6 repelling beads joined by 8 springs

Classical beads a to f move in three dimensions. Each of the springs ab, ac, ad, bc, bd, be, cd, ef has the energy r²/2, and each of the 15 pairs of beads adds −ln r, r being their distance. Springs can cross. Enclose the lowest energy E₀.

Bounds are rounded outwards (lower ones down, upper ones up), the best c down, and energies in other dimensions up. Gaps come from the printed bounds.

For any w > 0, −ln r ≥ m(w) − wr²/2 with m = (1 + ln w)/2, and equality at w = 1/r². Giving each pair a weight w leaves Σ m(w) plus a quadratic form in the positions, with the matrix Ω = L − L(w), where L is the springs' graph Laplacian and L(w) that of the weights. So Ω ⪰ 0 proves E₀ ≥ Σ m(w).

Equal weights. The degrees are 3, 4, 3, 3, 2, 1, and det(λ − L) = λ(λ − 4)²(λ³ − 8λ² + 16λ − 6). Its lowest nonzero root, 0.48586, must cover the eigenvalue 6w of L(w), so w = 0.08097 (rounded down) and E₀ ≥ −11.36.

Paths. There are 8, 4, 3 pairs at graph distances D = 1, 2, 3. Try w = c/D². By Cauchy–Schwarz a pair's r² is at most D times the sum of r² along a shortest path, so it loads each spring there by c/D, shared equally among such paths. The loads, divided by c, are
be: 1 + 4/2 + 3/3 = 4
ef: 1 + 1/2 + 3/3 = 2.5
ab bc bd: 1 + 1/2 + 1/3 = 1.8333
ac ad cd: 1
Loads up to 1 keep Ω ⪰ 0, so c ≈ 0.2500. The unrounded c gives m ≈ −0.1931, −0.8863, −1.2918 and E₀ ≥ −8.97. Testing Ω directly allows c = 0.3427, for −6.61.

Free weights. E is convex in the Gram matrix of the beads, so its minimum in 5 dimensions is easy to find, and its unrounded distances give the best w, here rounded down.
pairs | D | r | w | m
ab bc bd | 1 | 1.306 | 0.586 | 0.23278
ac ad cd | 1 | 0.955 | 1.09 | 0.54309
be | 1 | 2.194 | 0.207 | −0.28752
ef | 1 | 1.527 | 0.428 | 0.07568
ae ce de | 2 | 3.422 | 0.0853 | −0.73079
bf | 2 | 3.721 | 0.0722 | −0.81416
af cf df | 3 | 4.936 | 0.041 | −1.09709
Ω has the diagonal 0.108, 1.963, 0.108, 0.108, 1.109, 0.377, and exact elimination finds only the positive pivots 0.108, 0.371, 0.02, 0.02, 0.006. So E₀ ≥ −4.183. Weights of 14 digits (<0.01 s) give −4.1673758, and with the best of 150 descents in 3D,
−4.1673758 ≤ E₀ ≤ −4.1673757.

Relative to the spring energy, which the virial theorem fixes at 7.5, the gap is 96% with equal weights, 64% with paths, 33% with the best c and under 0.0001% with free weights. The relaxed optimum spans 3 dimensions (numerically), with Σx² = 21.9, 0.456, 0.456 along its principal axes. The best energies found in 1D (−3.2572) and in 2D (−3.9936) obey the same bound.